Stretching zero-point energy of 1,2-propanediol

Consider the 8 bonds to hydrogen of 1,2-propanediol (SMILES CC(O)CO), with the dihedrals O–C–C–O near 55°, C(also bonded to H, H and O)–C–O–H near 165° and C–C–O–H near 45°, leaving out all other motion: 1 is C–H (1.102 Å, a = 1.95 Å⁻¹); 2 is C–H (1.112 Å, a = 1.99 Å⁻¹); 3 is C–H (1.109 Å, a = 1.99 Å⁻¹); 4 is C–H (1.102 Å, a = 1.93 Å⁻¹); 5 is C–H (1.103 Å, a = 1.94 Å⁻¹); 6 is C–H (1.102 Å, a = 1.93 Å⁻¹); 7 is O–H (0.965 Å, a = 2.35 Å⁻¹); 8 is O–H (0.970 Å, a = 2.35 Å⁻¹). With Δrᵢ a bond's extension and aᵢ its Morse parameter, let xᵢ = aᵢΔrᵢ ∈ ℝ, pᵢ = −i∂/∂xᵢ and yᵢ = 1 − exp(−xᵢ). Wilson's kinetic matrix and B3LYP/def2-SVP force constants, rounded and without couplings under 0.4%, give symmetric matrices g and f. In cm⁻¹, H = p·gp + y·fy, with

p·gp = 68.9p₁² + 71.8(p₂² + p₃²) + 67.5(p₄² + p₆²) + 68.2p₅² + 98.2(p₇² + p₈²) − 3.3(p₁p₂ + p₄p₆) − 3.2(p₄p₅ + p₅p₆),
y·fy = 34600y₁² + 30900y₂² + 31400y₃² + 35700y₄² + 35000y₅² + 35600y₆² + 37700y₇² + 36400y₈² + 640y₁y₂ + 320y₄y₅ + 330y₅y₆.

Bound its lowest eigenvalue E. All claims are about this model, not about experiment.

Bounds, including any figure marked "at least", are rounded outwards (lower ones down, upper ones up); within lower bounds, ε and d·η/2 are rounded up, and the bonds' energies down. The percentages below come from the printed numbers.

Uncoupled, each bond would be a Morse oscillator with energy √(gᵢᵢfᵢᵢ) − gᵢᵢ/4, in all 1526.7763 + 1471.5533 + 1483.5559 + 1535.4619 + 1527.9419 + 1533.2863 + 1899.5446 + 1866.0795 = 12844.1997. Since |2gᵢⱼpᵢpⱼ| ≤ ε(gᵢᵢpᵢ² + gⱼⱼpⱼ²) for ε = |gᵢⱼ|/√(gᵢᵢgⱼⱼ), and likewise for f, paying for the cross terms leaves the shares (0.976, 0.976, 1, 0.951, 0.952, 0.951, 1, 1) of the gᵢᵢ and (0.99, 0.99, 1, 0.995, 0.99, 0.995, 1, 1) of the fᵢᵢ. So E ≥ 1500.9 + 1446.62 + 1483.55 + 1493.98 + 1483.66 + 1491.87 + 1899.54 + 1866.07 = 12666.19, and with one quantum in bond 2 the next level is at least 15454.33.

Completing a square with any vector field F(x) gives p·gp ≥ div F − F·g⁻¹F. Take F = N(y − η) for a matrix N with diagonal d, so that div F = Σdᵢ(1 − yᵢ), and put η = f⁻¹d/2. What remains is a quadratic form, and

E ≥ tr N − d·η/2 whenever f − Nᵀg⁻¹N ⪰ 0.

For N = diag(1533.4, 1478.9, 1501.5, 1518, 1515, 1516, 1924, 1890.6) that matrix has the pivots 455, 2.03, 0.247, 1520, 1020, 3.58, 3.71, 1.14, and E ≥ 12877.4 − 149.77. The choice N = √(gf) makes the matrix vanish. Its trace is half the sum of the harmonic frequencies 2974.8, 3003.0, 3032.7, 3091.4, 3120.3, 3140.3, 3781.3, 3848.2, which before their rounding is at least 12995.9499. It has d = (1543.80, 1489.29, 1501.51, 1552.07, 1544.68, 1549.89, 1924.09, 1890.63) and η = (0.0221, 0.0239, 0.0239, 0.0216, 0.0219, 0.0217, 0.0255, 0.0260), whose unrounded values give d·η/2 ≤ 152.3460.

From above, take the product of exp(−bᵢ(1 − mᵢ)xᵢ + bᵢyᵢ), with b = (22.41, 20.75, 20.91, 23, 22.65, 22.97, 19.59, 19.25) and means ⟨y⟩ = m = (0.0221, 0.0239, 0.0239, 0.0216, 0.0219, 0.0217, 0.0255, 0.026). Its energy is 6346.10 (kinetic) + 6346.29 (variances) + 152.46 (m·fm). Ritz's method multiplies it by polynomials in y. Each distance below is to the best opposite bound, 12843.613575 or 12843.613577, relative to the anharmonic correction 152.3460.

method | bound | distance | time
N diagonal | ≥ 12727.63 | 76% | 60 ms
N on bonds that meet (16 entries) | ≥ 12843.6039 | 0.0064% | 60 ms
N full (64 entries) | ≥ 12843.6039 | 0.0064% | 10 ms
degree 0 (1 function) | ≤ 12844.9 | 0.84% | 30 ms
degree 2 (45 functions) | ≤ 12843.633 | 0.013% | 60 ms
degree 4 (495 functions) | ≤ 12843.613605 | 2.0×10⁻⁵% | 60 ms
degree 6 (3003 functions) | ≤ 12843.613577 | 1.3×10⁻⁶% | 100 ms

Temple's inequality, with the variance 0.001900 at degree 6 and the next level's bound 15454.33, gives E ≥ 12843.613575. That beats the full N. So 12843.613575 ≤ E ≤ 12843.613577 for 1,2-propanediol, and the uncoupled value is too high by at least 0.58.

Forcing some entries of N to zero, and maximizing its trace again, shows what the 5 kinds of pair with the largest |NᵢⱼNⱼᵢ| are worth; the loss is the fall in the lower bound. Couplings are relative to the geometric mean of the diagonal, and the correlation of the y's is the Ritz state's.

pairs | bonds | in g | in f | correlation | loss
(4,6) | C–H, C–H | −0.024 | 0 | −0.012 | 37
(4,5) | C–H, C–H | −0.024 | 0.005 | −0.014 | 29
(5,6) | C–H, C–H | −0.024 | 0.005 | −0.014 | 29
(1,2) | C–H, C–H | −0.023 | 0.010 | −0.016 | 20
(1,3) | C–H, C–H | 0 | 0 | 0.000 | <0.3

For other masses, recalculate the full N, and the Ritz value at degree 6 with b and m adapted to the new g. A deuteron on bond 1 makes g₁₁ = 37.12 and 12440.608 ≤ E ≤ 12440.619. A deuteron on bond 2 makes g₂₂ = 38.71 and 12455.826 ≤ E ≤ 12455.837. A deuteron on bond 3 makes g₃₃ = 38.71 and 12452.865 ≤ E ≤ 12452.875. A deuteron on bond 4 makes g₄₄ = 36.37 and 12438.216 ≤ E ≤ 12438.228. A deuteron on bond 5 makes g₅₅ = 36.75 and 12440.249 ≤ E ≤ 12440.261. A deuteron on bond 6 makes g₆₆ = 36.37 and 12438.794 ≤ E ≤ 12438.805. A deuteron on bond 7 makes g₇₇ = 52.05 and 12331.862 ≤ E ≤ 12331.873. A deuteron on bond 8 makes g₈₈ = 52.05 and 12340.963 ≤ E ≤ 12340.974. In this model deuterium therefore prefers bond 7 (O–H), by at least 9.0 cm⁻¹.

Gaps and ratios use the printed bounds unless stated. Intermediate decimals and uncertified values are each rounded from full precision. The final lower bound is from Temple's inequality.